Three lower bounds compared for a particle on the 3-sphere

(a) A particle on the unit 3-sphere has H = −∇² + V with V = −(1/2) cos²θ − (1/2) cos³θ (ħ²/2m = 1), where θ is the angle from a pole. E₀ is its lowest energy. Bound E₀ by a solvable potential, by a factorization and by Temple's inequality.
(b) As in (a), with V = −(1/2) cos²θ − cos³θ.

Bounds are rounded outwards (lower ones down, upper ones up), and energy variances are rounded up. Gaps, percentages and ratios of misses come from the rounded numbers as printed.

(a) The ground state has no node, so work among functions of θ alone. Here ∇²ψ = ψ″ + 2ψ′ cot θ, with weight sin²θ. With c = cos θ ∈ [−1, 1], V = −c³/2 − c²/2.

Without V, level n is n(n + 2). Since
  V + 1 = −c³/2 − c²/2 + 1 = (1 − c)[(1/2)(c + 1)² + 1/2] ≥ 0
min–max gives E₀ ≥ −1.

For real W(θ), integrating ‖ψ′ + Wψ‖² by parts gives H = A†A + U, with A = d/dθ + W and U = V + div W − W², where div W = W′ + 2W cot θ. As A†A ≥ 0, E₀ ≥ inf U, and a number lies under U if the difference can be written with no negative term. With W = ac sin θ, U = a²c⁴ − c³/2 + (−a² + 4a − 1/2)c² − a, and inf U is largest near a = 0.250. For W = (c/4) sin θ,
  div W = c² − 1/4 and W² = c²/16 − c⁴/16
  U = c⁴/16 − c³/2 + 7c²/16 − 1/4
  U + 1/4 = c⁴/16 − c³/2 + 7c²/16 = c²(1 − c)(7/16 − c/16) ≥ 0
so E₀ ≥ −1/4 = −0.25.

Let E₁ be the next level in this sector. Without V, level n is n(n + 2). Since
  V + 1 = −c³/2 − c²/2 + 1 = (1 − c)[(1/2)(c + 1)² + 1/2] ≥ 0
min–max gives E₁ ≥ 3 − 1 = 2. If E₁ ≥ ρ, then (H − E₀)(H − ρ) ≥ 0, so a state of mean energy η < ρ and variance σ² gives Temple's bounds η − σ²/(ρ − η) ≤ E₀ ≤ η.

For ψ = 1 + c/12 + c²/12, Hψ = −c⁵/24 − c⁴/12 − 13c³/24 + c²/6 + c/4 − 1/6. Averaging over the normalized measure, ⟨cⁿ⁺²⟩/⟨cⁿ⟩ = (n + 1)/(n + 4) and odd moments vanish, so ⟨c²⟩ = 1/4, ⟨c⁴⟩ = 1/8, ⟨c⁶⟩ = 5/64, ⟨c⁸⟩ = 7/128 and ⟨c¹⁰⟩ = 21/512. Then
  ‖ψ‖² = ⟨c⁴/144 + c³/72 + 25c²/144 + c/6 + 1⟩ = 1/1152 + 25/576 + 1 = 401/384
  (ψ, Hψ) = ⟨−c⁷/288 − c⁶/96 − 3c⁵/32 − 11c⁴/96 − 73c³/144 + 25c²/144 + 17c/72 − 1/6⟩ = −5/6144 − 11/768 + 25/576 − 1/6 = −2551/18432
  ‖Hψ‖² = ⟨c¹⁰/576 + c⁹/144 + 5c⁸/96 + 11c⁷/144 + 47c⁶/192 − 5c⁵/24 − 31c⁴/144 + 19c³/72 + c²/144 − c/12 + 1/36⟩ = 7/98304 + 35/12288 + 235/12288 − 31/1152 + 1/576 + 1/36 = 2423/98304
so η = (−2551/18432)/(401/384) = −2551/19248 and σ² = (2423/98304)/(401/384) − (2551/19248)² < 0.00604. Thus E₀ ≥ −2551/19248 − 0.00604/(2 + 2551/19248) > −0.13537.

So −0.13537 ≤ E₀ ≤ −0.13253, a gap of 0.33% of the zero-point energy (0.867). Numerically (uncertified) E₀ ≈ −0.133014. On the same scale the lower bounds −1.00000, −0.25000 and −0.13537 miss it by 100%, 13% and 0.27%, and the upper by 0.056%. Here Temple's inequality comes 0.116986/0.002356 ≈ 50 times closer than the factorization.

(b) With c = cos θ ∈ [−1, 1], V = −c³ − c²/2.

Without V, level n is n(n + 2). Since
  V + 3/2 = −c³ − c²/2 + 3/2 = (1 − c)[(c + 3/4)² + 15/16] ≥ 0
min–max gives E₀ ≥ −3/2.

With W = ac sin θ, U = a²c⁴ − c³ + (−a² + 4a − 1/2)c² − a, and inf U is largest near a = 0.375. For W = (3c/8) sin θ,
  div W = 3c²/2 − 3/8 and W² = 9c²/64 − 9c⁴/64
  U = 9c⁴/64 − c³ + 55c²/64 − 3/8
  U + 3/8 = 9c⁴/64 − c³ + 55c²/64 = c²(1 − c)(55/64 − 9c/64) ≥ 0
so E₀ ≥ −3/8 = −0.375.

Without V, level n is n(n + 2). Since
  V + 3/2 = −c³ − c²/2 + 3/2 = (1 − c)[(c + 3/4)² + 15/16] ≥ 0
min–max gives E₁ ≥ 3 − 3/2 = 3/2.

For ψ = 1 + c/4 + c²/8, Hψ = −c⁵/8 − 5c⁴/16 − 9c³/8 + c²/2 + 3c/4 − 1/4. Averaging over the normalized measure, ⟨cⁿ⁺²⟩/⟨cⁿ⟩ = (n + 1)/(n + 4) and odd moments vanish, so ⟨c²⟩ = 1/4, ⟨c⁴⟩ = 1/8, ⟨c⁶⟩ = 5/64, ⟨c⁸⟩ = 7/128 and ⟨c¹⁰⟩ = 21/512. Then
  ‖ψ‖² = ⟨c⁴/64 + c³/16 + 5c²/16 + c/2 + 1⟩ = 1/512 + 5/64 + 1 = 553/512
  (ψ, Hψ) = ⟨−c⁷/64 − 9c⁶/128 − 11c⁵/32 − 17c⁴/32 − 29c³/32 + 21c²/32 + 11c/16 − 1/4⟩ = −45/8192 − 17/256 + 21/128 − 1/4 = −1293/8192
  ‖Hψ‖² = ⟨c¹⁰/64 + 5c⁹/64 + 97c⁸/256 + 37c⁷/64 + 49c⁶/64 − 49c⁵/32 − 41c⁴/32 + 21c³/16 + 5c²/16 − 3c/8 + 1/16⟩ = 21/32768 + 679/32768 + 245/4096 − 41/256 + 5/64 + 1/16 = 505/8192
so η = (−1293/8192)/(553/512) = −1293/8848 and σ² = (505/8192)/(553/512) − (1293/8848)² < 0.0358. Thus E₀ ≥ −1293/8848 − 0.0358/(3/2 + 1293/8848) > −0.1679.

So −0.1679 ≤ E₀ ≤ −0.1461, a gap of 1.6% of the zero-point energy (1.35). Numerically (uncertified) E₀ ≈ −0.15109. On the same scale the lower bounds −1.5000, −0.3750 and −0.1679 miss it by 100%, 17% and 1.2%, and the upper by 0.37%. Here Temple's inequality comes 0.22391/0.01681 ≈ 13 times closer than the factorization.